Which solvable potential comes closest to a sum of two powers?

In the continuum in three dimensions, H = −∇² + V(r) (ħ = 1, mass ½), with V(r) = r² + 4r^(3/2). With n radial nodes, bound the levels (n = 0, ℓ = 3), (n = 0, ℓ = 4), (n = 3, ℓ = 0) and (n = 0, ℓ = 6) by pointwise comparison with solvable potentials. Errors, in brackets, are relative to the kinetic energy.

Bounds are rounded outwards (lower ones down, upper ones up). Errors and the gap come from the printed numbers.

Let U be V plus the centrifugal term. If U − W ≥ c everywhere, min–max puts each level above c plus W's level, and U − W ≤ c puts it below. Each c is proved in interval arithmetic, for rounded parameters. Only some of the forms tried are listed. On each side the last is the best, leaving aside any that barely improves on a simpler one. Errors are measured from the middle of the node count's interval.

For n = 0, ℓ = 3, U = r² + 4r^(3/2) + 12/r², and a validated node count gives 18.3867 < E < 18.3868, with a kinetic energy near 8.23.
- The pseudoharmonic form, W = s(s − 1)/r² + b²r², has the level b(4n + 2s + 1). With s = 2.35 and b = 1: W = 3.1725/r² + r² and U − W ≥ 11.116, tightest at r ≈ 1.4. Adding 1·5.7 ≈ 5.700 gives E ≥ 16.81 (19%).
- The Pöschl–Teller form, W = α²s(s − 1)/sinh²(αr) − α²b(b + 1) sech²(αr), has the level −α²(b − s − 2n)² if b > s + 2n. With α = 0.2, s = 3.94 and b = 48.2: W = 0.463344/sinh²(0.2r) − 94.8576 sech²(0.2r) and U − W ≥ 96.7296, tightest at r ≈ 1.0 and 1.9. Adding −(0.2·44.26)² ≈ −78.3579 gives E ≥ 18.371 (0.19%).
- Oscillator, with s = 4 and b = 1.84: W = 12/r² + 3.3856r² and U − W ≤ 1.989, tightest at r ≈ 1.6. Adding 1.84·9 ≈ 16.560 gives E ≤ 18.55 (2.0%).
- The trigonometric Rosen–Morse form, W = s(s − 1)α²/sin²(αr) − bα cot(αr), has the level −b²/(2n + 2s)² + α²(n + s)² inside a wall at π/α. With α = 0.75, s = 5.08 and b = 19.5: W = 11.6586/sin²(0.75r) − 14.625 cot(0.75r) and U − W ≤ 7.6476, tightest at r ≈ 1.1 and 1.9. Adding 3.81² − (19.5/10.16)² ≈ 10.83242 gives E ≤ 18.481 (1.1%).
- From above, the search found no gain from moving s away from 4 in the oscillator form.
The gap is 1.3%. This is how far the two best curves lie from U:
r | 0.82 | 1.1 | 1.5 | 1.9 | 2.3
probability inside r | 2% | 12% | 49% | 84% | 98%
Pöschl–Teller, below | 0.037 | 0.003 | 0.013 | 0.0002 | 0.051
trigonometric Rosen–Morse, above | 0.478 | 0.003 | 0.048 | 0.00009 | 0.350

For n = 0, ℓ = 4, U = r² + 4r^(3/2) + 20/r², and a validated node count gives 22.0430 < E < 22.0431, with a kinetic energy near 9.88.
- Pseudoharmonic, with s = 2.91 and b = 1: W = 5.5581/r² + r² and U − W ≥ 13.727, tightest at r ≈ 1.6. Adding 1·6.82 ≈ 6.820 gives E ≥ 20.54 (15%).
- Pöschl–Teller, with α = 0.18, s = 4.93 and b = 58.5: W = 0.62774676/sinh²(0.18r) − 112.7763 sech²(0.18r) and U − W ≥ 115.0094, tightest at r ≈ 2.1. Adding −(0.18·53.57)² ≈ −92.9797 gives E ≥ 22.029 (0.14%).
- Oscillator, with s = 5 and b = 1.81: W = 20/r² + 3.2761r² and U − W ≤ 2.29, tightest at r ≈ 1.7. Adding 1.81·11 ≈ 19.910 gives E ≤ 22.20 (1.6%).
- Trigonometric Rosen–Morse, with α = 0.67, s = 6.29 and b = 26.1: W = 14.93674349/sin²(0.67r) − 17.487 cot(0.67r) and U − W ≤ 8.6644, tightest at r ≈ 2.1. Adding 4.2143² − (26.1/12.58)² ≈ 13.4559 gives E ≤ 22.121 (0.79%).

For n = 3, ℓ = 0, U = r² + 4r^(3/2), and a validated node count gives 28.571 < E < 28.572, with a kinetic energy near 12.9.
- Pöschl–Teller, with α = 0.2, s = 0.97 and b = 49.5: W = −0.001164/sinh²(0.2r) − 99.99 sech²(0.2r) and U − W ≥ 100.689, tightest at r ≈ 0.34 and 2.5. Adding −(0.2·42.53)² ≈ −72.352 gives E ≥ 28.33 (1.9%).
- Trigonometric Rosen–Morse, with α = 0.84, s = 2.11 and b = 11.7: W = 1.65258576/sin²(0.84r) − 9.828 cot(0.84r) and U − W ≤ 14.15, tightest at r ≈ 0.41 and 2.6. Adding 4.2924² − (11.7/10.22)² ≈ 17.11 gives E ≤ 31.3 (21%).
- Oscillator, with s = 1 and b = 1.76: W = 3.0976r² and U − W ≤ 2.926, tightest at r ≈ 2.0. Adding 1.76·15 ≈ 26.400 gives E ≤ 29.33 (5.9%).

For n = 0, ℓ = 6, U = r² + 4r^(3/2) + 42/r², and a validated node count gives 29.17599 < E < 29.17600, with a kinetic energy near 13.1.
- Pseudoharmonic, with s = 4.09 and b = 1: W = 12.6381/r² + r² and U − W ≥ 18.6, tightest at r ≈ 1.9. Adding 1·9.18 ≈ 9.18 gives E ≥ 27.7 (11%).
- Pöschl–Teller, with α = 0.14, s = 6.88 and b = 92.9: W = 0.79290624/sinh²(0.14r) − 170.976876 sech²(0.14r) and U − W ≥ 174.19771, tightest at r ≈ 1.6 and 2.5. Adding −(0.14·86.02)² ≈ −145.02903 gives E ≥ 29.1686 (0.056%).
- Oscillator, with s = 7 and b = 1.76: W = 42/r² + 3.0976r² and U − W ≤ 2.926, tightest at r ≈ 2.0. Adding 1.76·15 ≈ 26.400 gives E ≤ 29.33 (1.2%).
- Trigonometric Rosen–Morse, with α = 0.55, s = 8.91 and b = 44.7: W = 21.31962525/sin²(0.55r) − 24.585 cot(0.55r) and U − W ≤ 11.5036, tightest at r ≈ 1.7 and 2.4. Adding 4.9005² − (44.7/17.82)² ≈ 17.7227 gives E ≤ 29.227 (0.39%).

By these comparisons, the step from (n = 0, ℓ = 4) up to (n = 3, ℓ = 0) is between 6.2 and 7.4, which proves their order.